Charge transfer with four strictly correlated electrons on 8 sites of a triangular lattice

A finite lattice model has four electrons, at most one per site. Along two unit vectors at 60°, the sites are A (2,0), B (3,0), C (4,0), D (0,1), E (1,1), F (2,1), G (3,1), H (1,2):

     A B C
  D E F G
     H

The gate-screened pair energy 200(1/r − 1/√(r² + 9)) is rounded to w = 137, 58, 45, 26, 20, 13 at squared distances r² = 1, 3, 4, 7, 9, 13. For 0 ≤ x ≤ 0.95 the mean occupations are ρ = A 0.25, B 0.55, C 0.95 − x, D 0.75, E 0.5, F 0.05 + x, G x, H 0.95 − x. A plan is a mixture of configurations (lists of occupied sites) with these means, and V(x) is the least mean repulsion of any plan.

The pair energies are
    B   C  D   E   F   G   H
A 137  45 58 137 137  58  58
B     137 26  58 137 137  45
C         13  26  58 137  26
D            137  45  20  58
E                137  45 137
F                    137 137
G                         58

Lower bounds. For a potential u on the sites, let c be the least of repulsion minus summed u over the 70 configurations. Averaging over a plan gives V(x) ≥ c + Σ u_i ρ_i(x), a line of slope u_F + u_G − u_C − u_H. Each u below is optimal at the stated x, and a configuration that attains c is in brackets.
1. At x = 0, u = (17, 64, 0, 32, 156, 96, 39, 77) has c = 258 − 126 = 132 (ACDH) and Σuρ = 219.4 + 58x, so V ≥ 351.4 + 58x.
2. At x = 0.95, u = (83, 130, 6, 0, 149, 228, 111, 57) has c = 455 − 422 = 33 (ADFG) and Σuρ = 238 + 276x, so V ≥ 271 + 276x.
3. Lines 1 and 2 cross at x ≈ 0.37, where u = (76, 111, 0, 0, 136, 155, 51, 57) has c = 356 − 231 = 125 (ACDF) and Σuρ = 209.95 + 149x, so V ≥ 334.95 + 149x.
4. Lines 1 and 3 cross at x ≈ 0.18, where u = (64, 111, 0, 32, 156, 143, 39, 77) has c = 258 − 173 = 85 (ACDH) and Σuρ = 259.35 + 105x, so V ≥ 344.35 + 105x.
5. Lines 2 and 3 cross at x ≈ 0.50, where u = (76, 123, 12, 0, 136, 215, 111, 57) has c = 356 − 303 = 53 (ACDF) and Σuρ = 230.95 + 257x, so V ≥ 283.95 + 257x.
6. Lines 3 and 4 cross at x ≈ 0.21, where u = (64, 111, 0, 0, 124, 143, 39, 45) has c = 356 − 207 = 149 (ACDF) and Σuρ = 188.95 + 137x, so V ≥ 337.95 + 137x.
7. Lines 3 and 5 cross at x ≈ 0.47, where u = (76, 136, 25, 0, 136, 180, 76, 57) has c = 356 − 281 = 75 (ACDF) and Σuρ = 248.7 + 174x, so V ≥ 323.7 + 174x.
8. Lines 2 and 5 cross at x ≈ 0.68, where u = (89, 136, 12, 0, 149, 228, 111, 57) has c = 356 − 329 = 27 (ACDF) and Σuρ = 248.5 + 270x, so V ≥ 275.5 + 270x.
9. Lines 5 and 7 cross at x ≈ 0.48, where u = (76, 136, 25, 0, 136, 215, 111, 57) has c = 356 − 316 = 40 (ACDF) and Σuρ = 250.45 + 244x, so V ≥ 290.45 + 244x.

Upper bounds. At both ends, and wherever the highest line changes, a plan attains it:
x = 0: 0.25 ACDH + 0.25 BCDH + 0.25 BCEH + 0.15 CDEH + 0.05 BDEH + 0.05 CDEF costs 0.25·258 + 0.25·305 + 0.25·429 + 0.15·397 + 0.05·461 + 0.05·416 = 351.4.
Lines 1 and 4, x = 7.05/47 = 0.15: 0.25 ACDH + 0.25 BCEH + 0.15 BDEG + 0.15 CDFH + 0.1 BCDH + 0.05 BDEH + 0.05 CDEF costs 0.25·258 + 0.25·429 + 0.15·423 + 0.15·337 + 0.1·305 + 0.05·461 + 0.05·416 = 360.1.
Lines 4 and 6, x = 6.4/32 = 0.2: 0.25 ACDH + 0.25 BCEH + 0.2 BDEG + 0.15 CDFH + 0.05 BCDH + 0.05 BDFH + 0.05 CDEF costs 0.25·258 + 0.25·429 + 0.2·423 + 0.15·337 + 0.05·305 + 0.05·448 + 0.05·416 = 365.35.
Lines 6 and 3, x = 3/12 = 0.25: 0.25 BCEH + 0.25 BDEG + 0.2 ACDH + 0.2 CDFH + 0.05 ACDF + 0.05 BDFH costs 0.25·429 + 0.25·423 + 0.2·258 + 0.2·337 + 0.05·356 + 0.05·448 = 372.2.
Lines 3 and 7, x = 11.25/25 = 0.45: 0.25 ACDF + 0.25 BDEG + 0.2 BEGH + 0.2 CDFH + 0.05 BCEH + 0.05 BDFH costs 0.25·356 + 0.25·423 + 0.2·480 + 0.2·337 + 0.05·429 + 0.05·448 = 402.
Lines 7 and 9, x = 33.25/70 = 0.475: 0.25 ACDF + 0.25 BEGH + 0.225 BDEG + 0.175 CDFH + 0.05 BDFH + 0.025 BCDF + 0.025 CDEF costs 0.25·356 + 0.25·480 + 0.225·423 + 0.175·337 + 0.05·448 + 0.025·416 + 0.025·416 = 406.35.
Lines 9 and 5, x = 6.5/13 = 0.5: 0.25 ACDF + 0.25 BEGH + 0.2 BDEG + 0.15 CDFH + 0.05 BDFG + 0.05 BDFH + 0.05 CDEF costs 0.25·356 + 0.25·480 + 0.2·423 + 0.15·337 + 0.05·502 + 0.05·448 + 0.05·416 = 412.45.
Lines 5 and 8, x = 8.45/13 = 0.65: 0.25 BEGH + 0.2 BDFG + 0.2 CDEF + 0.15 ADFG + 0.1 ACDF + 0.05 BDEG + 0.05 BDFH costs 0.25·480 + 0.2·502 + 0.2·416 + 0.15·455 + 0.1·356 + 0.05·423 + 0.05·448 = 451.
Lines 8 and 2, x = 4.5/6 = 0.75: 0.25 ADFG + 0.2 BDFG + 0.2 CDEF + 0.15 BEGH + 0.1 BEFG + 0.05 BDEG + 0.05 BDFH costs 0.25·455 + 0.2·502 + 0.2·416 + 0.15·480 + 0.1·651 + 0.05·423 + 0.05·448 = 478.
x = 0.95: 0.25 ADFG + 0.25 BDFG + 0.25 BEFG + 0.2 DEFG + 0.05 BDEF costs 0.25·455 + 0.25·502 + 0.25·651 + 0.2·521 + 0.05·540 = 533.2.
Mixing neighbouring plans attains it in between, so V is exact throughout. Its greatest sag below its end-to-end chord is 35.95, and relative to that the largest gap was 48% with 2 lines, 9.4% with 3 or 4, 1.5% with 5 or 6, 1.1% with 7 and 0.76% with 8.

At a kink two potentials are optimal, so their difference stops a combination of counts n from fluctuating:
x | slope | in every optimal plan
0.15 | 58 → 105 | n(ABF) = 1
0.2 | 105 → 137 | n(DEH) = 2
0.25 | 137 → 149 | n(BCD) = 2
0.45 | 149 → 174 | n(BCFG) = 2
0.475 | 174 → 244 | n(FG) = 1
0.5 | 244 → 257 | n(BC) = 1
0.65 | 257 → 270 | n(ABEF) = 2
0.75 | 270 → 276 | n(ABC) = 1
For any bias b between 174 and 244, V(x) − bx is least at x = 0.475.